The critical coupling of a confined well in three dimensions

(a) A particle in three dimensions is kept in r < 1, with ∂ψ/∂n = −ψ at r = 1. It has H = p² − λv, with ħ = 1 and v = 1 + r. Enclose the coupling λ₁ above which it has a negative level with angular momentum ℓ = 1.
(b) As in (a), with v = 1 + 2r.
(c) As in (a), with v = 1 + 3r.

Bounds are rounded outwards (lower ones down, upper ones up), and β is rounded up. Gaps and percentages come from the rounded numbers as printed.

(a) Writing ψ = rYf(r), with Y a spherical harmonic, makes f a radial function in 5 dimensions, with ∇²f = f″ + 4f′/r and weight r⁴. The wall sets f′(1) = −2f(1). Let G invert f ↦ −∇²f; here Grⁿ = ((n + 4)/2 − rⁿ⁺²)/((n + 2)(n + 5)). Then 1/λ₁ is the top eigenvalue of the positive Birman–Schwinger operator K = Gv. The trace of K is (Gv)(0) = 1/5 + 5/36 = 61/180, so λ₁ ≥ 180/61 > 2.9508.

For f > 0 and g = Kf, −∇²g = vf, so Barta's inequality and the Rayleigh quotient of g give inf f/g ≤ λ₁ ≤ ∫vfg/∫vg². Integrals use ∫rⁿ = 1/(n + 5) with the weight.

With f = 1, vf = 1 + r and g = (1/180)h, where h = 61 − 18r² − 10r³.
  (61 − 18r² − 10r³)(f/g − 59/20) = 1/20 + 531r²/10 + 59r³/2 ≥ 0
  ∫vfh = 61/5 + 61/6 − 18/7 − 7/2 − 10/9 = 4783/315
  ∫vh² = 3721/5 + 3721/6 − 2196/7 − 427 − 896/9 + 342/5 + 460/11 + 25/3 = 4453553/6930
So λ₁ ≥ 59/20 = 2.95 and λ₁ ≤ 180·(4783/315)/(4453553/6930) < 4.2530.

By the trace, K's other eigenvalues are at most 61/180 − 4453553/18940680 ≤ 0.11 = β. This f has ∫vf² = 1/5 + 1/6 = 11/30, and Temple's inequality for K gives λ₁ ≥ (∫vfg − β∫vf²)/(∫vg² − β∫vfg) = (4783/56700 − 0.11·(11/30))/(4453553/224532000 − 0.11·(4783/56700)) > 4.1705.

So 4.1705 ≤ λ₁ ≤ 4.2530, a gap of 1.9% of λ₁ itself. Numerically (uncertified) λ₁ ≈ 4.23637. On the same scale the lower bounds 2.9508, 2.9500 and 4.1705 miss it by 30%, 30% and 1.6%, and the upper by 0.39%.

(b) The trace of K is (Gv)(0) = 1/5 + 5/18 = 43/90, so λ₁ ≥ 90/43 > 2.093.

With f = 1, vf = 1 + 2r and g = (1/90)h, where h = 43 − 9r² − 10r³.
  (43 − 9r² − 10r³)(f/g − 90/43) = 810r²/43 + 900r³/43 ≥ 0
  ∫vfh = 43/5 + 43/3 − 9/7 − 7/2 − 20/9 = 10033/630
  ∫vh² = 1849/5 + 1849/3 − 774/7 − 301 − 1639/9 + 171/5 + 460/11 + 50/3 = 336199/693
So λ₁ ≥ 90/43 > 2.093 and λ₁ ≤ 90·(10033/630)/(336199/693) < 2.955.

By the trace, K's other eigenvalues are at most 43/90 − 336199/993267 ≤ 0.14 = β. This f has ∫vf² = 1/5 + 1/3 = 8/15, and Temple's inequality for K gives λ₁ ≥ (∫vfg − β∫vf²)/(∫vg² − β∫vfg) = (10033/56700 − 0.14·(8/15))/(336199/5613300 − 0.14·(10033/56700)) > 2.912.

So 2.912 ≤ λ₁ ≤ 2.955, a gap of 1.5% of λ₁ itself. Numerically (uncertified) λ₁ ≈ 2.9445. On the same scale the lower bounds 2.093, 2.093 and 2.912 miss it by 29%, 29% and 1.1%, and the upper by 0.36%.

(c) The trace of K is (Gv)(0) = 1/5 + 5/12 = 37/60, so λ₁ ≥ 60/37 > 1.6216.

With f = 1, vf = 1 + 3r and g = (1/60)h, where h = 37 − 6r² − 10r³.
  (37 − 6r² − 10r³)(f/g − 8/5) = 4/5 + 48r²/5 + 16r³ ≥ 0
  ∫vfh = 37/5 + 37/2 − 6/7 − 7/2 − 10/3 = 1912/105
  ∫vh² = 1369/5 + 1369/2 − 444/7 − 259 − 728/3 + 114/5 + 460/11 + 25 = 1115321/2310
So λ₁ ≥ 8/5 = 1.6 and λ₁ ≤ 60·(1912/105)/(1115321/2310) < 2.2629.

By the trace, K's other eigenvalues are at most 37/60 − 1115321/2523840 ≤ 0.18 = β. This f has ∫vf² = 1/5 + 1/2 = 7/10, and Temple's inequality for K gives λ₁ ≥ (∫vfg − β∫vf²)/(∫vg² − β∫vfg) = (478/1575 − 0.18·(7/10))/(1115321/8316000 − 0.18·(478/1575)) > 2.2329.

So 2.2329 ≤ λ₁ ≤ 2.2629, a gap of 1.3% of λ₁ itself. Numerically (uncertified) λ₁ ≈ 2.25585. On the same scale the lower bounds 1.6216, 1.6000 and 2.2329 miss it by 28%, 29% and 1.0%, and the upper by 0.31%.